Stretching zero-point energy of methylhydrazine

Consider the 8 bonds of methylhydrazine (SMILES CNN), with the dihedral C–N–N–(lone pair) near 65°, leaving out all other motion: 1 is C–N (1.453 Å, a = 1.91 Å⁻¹); 2 is N–N (1.465 Å, a = 1.93 Å⁻¹); 3 is C–H (1.111 Å, a = 1.99 Å⁻¹); 4 is C–H (1.105 Å, a = 1.96 Å⁻¹); 5 is C–H (1.101 Å, a = 1.93 Å⁻¹); 6 is N–H (1.022 Å, a = 2.22 Å⁻¹); 7 is N–H (1.025 Å, a = 2.19 Å⁻¹); 8 is N–H (1.026 Å, a = 2.18 Å⁻¹). With Δrᵢ a bond's extension and aᵢ its Morse parameter, let xᵢ = aᵢΔrᵢ ∈ ℝ, pᵢ = −i∂/∂xᵢ and yᵢ = 1 − exp(−xᵢ). Wilson's kinetic matrix and B3LYP/def2-SVP force constants, rounded and without couplings under 0.4%, give symmetric matrices g and f. In cm⁻¹, H = p·gp + y·fy, with

p·gp = 9.52p₁² + 8.97p₂² + 71.8p₃² + 69.7p₄² + 67.5p₅² + 88.4p₆² + 86p₇² + 85.2p₈² − 2.9(p₁p₂ + p₁p₆) − 4.3p₁p₃ − 3.6p₁p₄ − 3.4p₁p₅ − 2.5(p₂p₆ + p₂p₈ + p₇p₈) − 2.6p₂p₇ − 3.3p₃p₄ − 3.5p₃p₅ − 3.1p₄p₅,
y·fy = 36500y₁² + 32600y₂² + 31200y₃² + 33700y₄² + 35900y₅² + 34400y₆² + 35100y₇² + 35200y₈² + 1500y₁y₂ + 3300y₁y₃ + 2500y₁y₄ + 1400y₁y₅ + 370(y₁y₈ + y₃y₅) + 420y₂y₃ + 360y₂y₄ + 660y₂y₆ + 600y₂y₇ + 720y₂y₈ + 670y₃y₄ + 350y₄y₅ − 330y₆y₈.

Bound its lowest eigenvalue E. All claims are about this model, not about experiment.

Bounds, including any figure marked "at least", are rounded outwards (lower ones down, upper ones up); within lower bounds, ε and d·η/2 are rounded up, and the bonds' energies down. The percentages below come from the printed numbers.

Uncoupled, each bond would be a Morse oscillator with energy √(gᵢᵢfᵢᵢ) − gᵢᵢ/4, in all 587.094 + 538.518 + 1478.766 + 1515.184 + 1539.804 + 1721.735 + 1715.912 + 1710.474 = 10807.487. Since |2gᵢⱼpᵢpⱼ| ≤ ε(gᵢᵢpᵢ² + gⱼⱼpⱼ²) for ε = |gᵢⱼ|/√(gᵢᵢgⱼⱼ), and likewise for f, paying for the cross terms leaves the shares (0.572, 0.705, 0.867, 0.883, 0.883, 0.905, 0.938, 0.939) of the gᵢᵢ and (0.867, 0.935, 0.927, 0.941, 0.968, 0.985, 0.991, 0.978) of the fᵢᵢ. So E ≥ 413.75 + 437.46 + 1326.24 + 1381.64 + 1424.28 + 1626.44 + 1654.93 + 1639.56 = 9904.3, and with one quantum in bond 1 the next level is at least 10723.65.

Completing a square with any vector field F(x) gives p·gp ≥ div F − F·g⁻¹F. Take F = N(y − η) for a matrix N with diagonal d, so that div F = Σdᵢ(1 − yᵢ), and put η = f⁻¹d/2. What remains is a quadratic form, and

E ≥ tr N − d·η/2 whenever f − Nᵀg⁻¹N ⪰ 0.

For N = diag(463.1, 443.4, 1442.8, 1481.5, 1493.6, 1687.1, 1702, 1696) that matrix has the pivots 12900, 9270, 1910, 1720, 1270, 962, 951, 3.21, and E ≥ 10409.5 − 111.44. The choice N = √(gf) makes the matrix vanish. Its trace is half the sum of the harmonic frequencies 1027.5, 1208.2, 2972.4, 3063.7, 3128.5, 3441.9, 3486.0, 3498.1, which before their rounding is at least 10913.073. It has d = (581.18, 536.86, 1495.27, 1531.57, 1555.88, 1743.53, 1737.21, 1731.57) and η = (0.00547, 0.00708, 0.0233, 0.0221, 0.0213, 0.0254, 0.0247, 0.0246), whose unrounded values give d·η/2 ≤ 119.324.

From above, take the product of exp(−bᵢ(1 − mᵢ)xᵢ + bᵢyᵢ), with b = (61.92, 60.29, 20.85, 21.99, 23.06, 19.73, 20.2, 20.33) and means ⟨y⟩ = m = (0.00558, 0.00714, 0.0233, 0.0222, 0.0213, 0.0254, 0.0247, 0.0246). Its energy is 5345.49 (kinetic) + 5344.76 (variances) + 119.53 (m·fm). Ritz's method multiplies it by polynomials in y. Each distance below is to the best opposite bound, 10793.749 or 10793.817, relative to the anharmonic correction 119.324.

method | bound | distance | time
N diagonal | ≥ 10298.06 | 415% | 40 ms
N on bonds that meet (32 entries) | ≥ 10782.5 | 9.5% | 90 ms
N full (64 entries) | ≥ 10793.749 | 0.057% | 30 ms
degree 0 (1 function) | ≤ 10809.8 | 13% | 60 ms
degree 2 (45 functions) | ≤ 10794.17 | 0.35% | 70 ms
degree 4 (495 functions) | ≤ 10793.823 | 0.062% | 500 ms
degree 6 (3003 functions) | ≤ 10793.817 | 0.057% | 300 ms

Temple's inequality cannot start, since 10723.65 is 70.2 below the trial energy. So 10793.749 ≤ E ≤ 10793.817 for methylhydrazine, and the uncoupled value is too high by at least 13.

Forcing some entries of N to zero, and maximizing its trace again, shows what the 5 kinds of pair with the largest |NᵢⱼNⱼᵢ| are worth; the loss is the fall in the lower bound. Couplings are relative to the geometric mean of the diagonal, and the correlation of the y's is the Ritz state's.

pairs | bonds | in g | in f | correlation | loss
(1,2) | C–N, N–N | −0.157 | 0.022 | −0.090 | 76
(1,6) | C–N, N–H | −0.050 | 0 | −0.022 | 46
(1,3) | C–N, C–H | −0.082 | 0.049 | −0.059 | 30
(3,5) | C–H, C–H | −0.025 | 0.006 | −0.015 | 30
(1,5) | C–N, C–H | −0.067 | 0.019 | −0.039 | 43

For other masses, recalculate the full N, and the Ritz value at degree 6 with b and m adapted to the new g. A deuteron on bond 3 makes g₃₃ = 38.71 and 10402.249 ≤ E ≤ 10402.323. A deuteron on bond 4 makes g₄₄ = 37.6 and 10393.277 ≤ E ≤ 10393.349. A deuteron on bond 5 makes g₅₅ = 36.37 and 10386.207 ≤ E ≤ 10386.279. A deuteron on bond 6 makes g₆₆ = 47.21 and 10333.781 ≤ E ≤ 10333.852. A deuteron on bond 7 makes g₇₇ = 45.92 and 10335.457 ≤ E ≤ 10335.527. A deuteron on bond 8 makes g₈₈ = 45.48 and 10336.761 ≤ E ≤ 10336.830. In this model deuterium therefore prefers bond 6 (N–H), by at least 1.6 cm⁻¹.

Gaps and ratios use the printed bounds unless stated. Intermediate decimals and uncertified values are each rounded from full precision. The final lower bound is that of the full N, kept to eight decimals.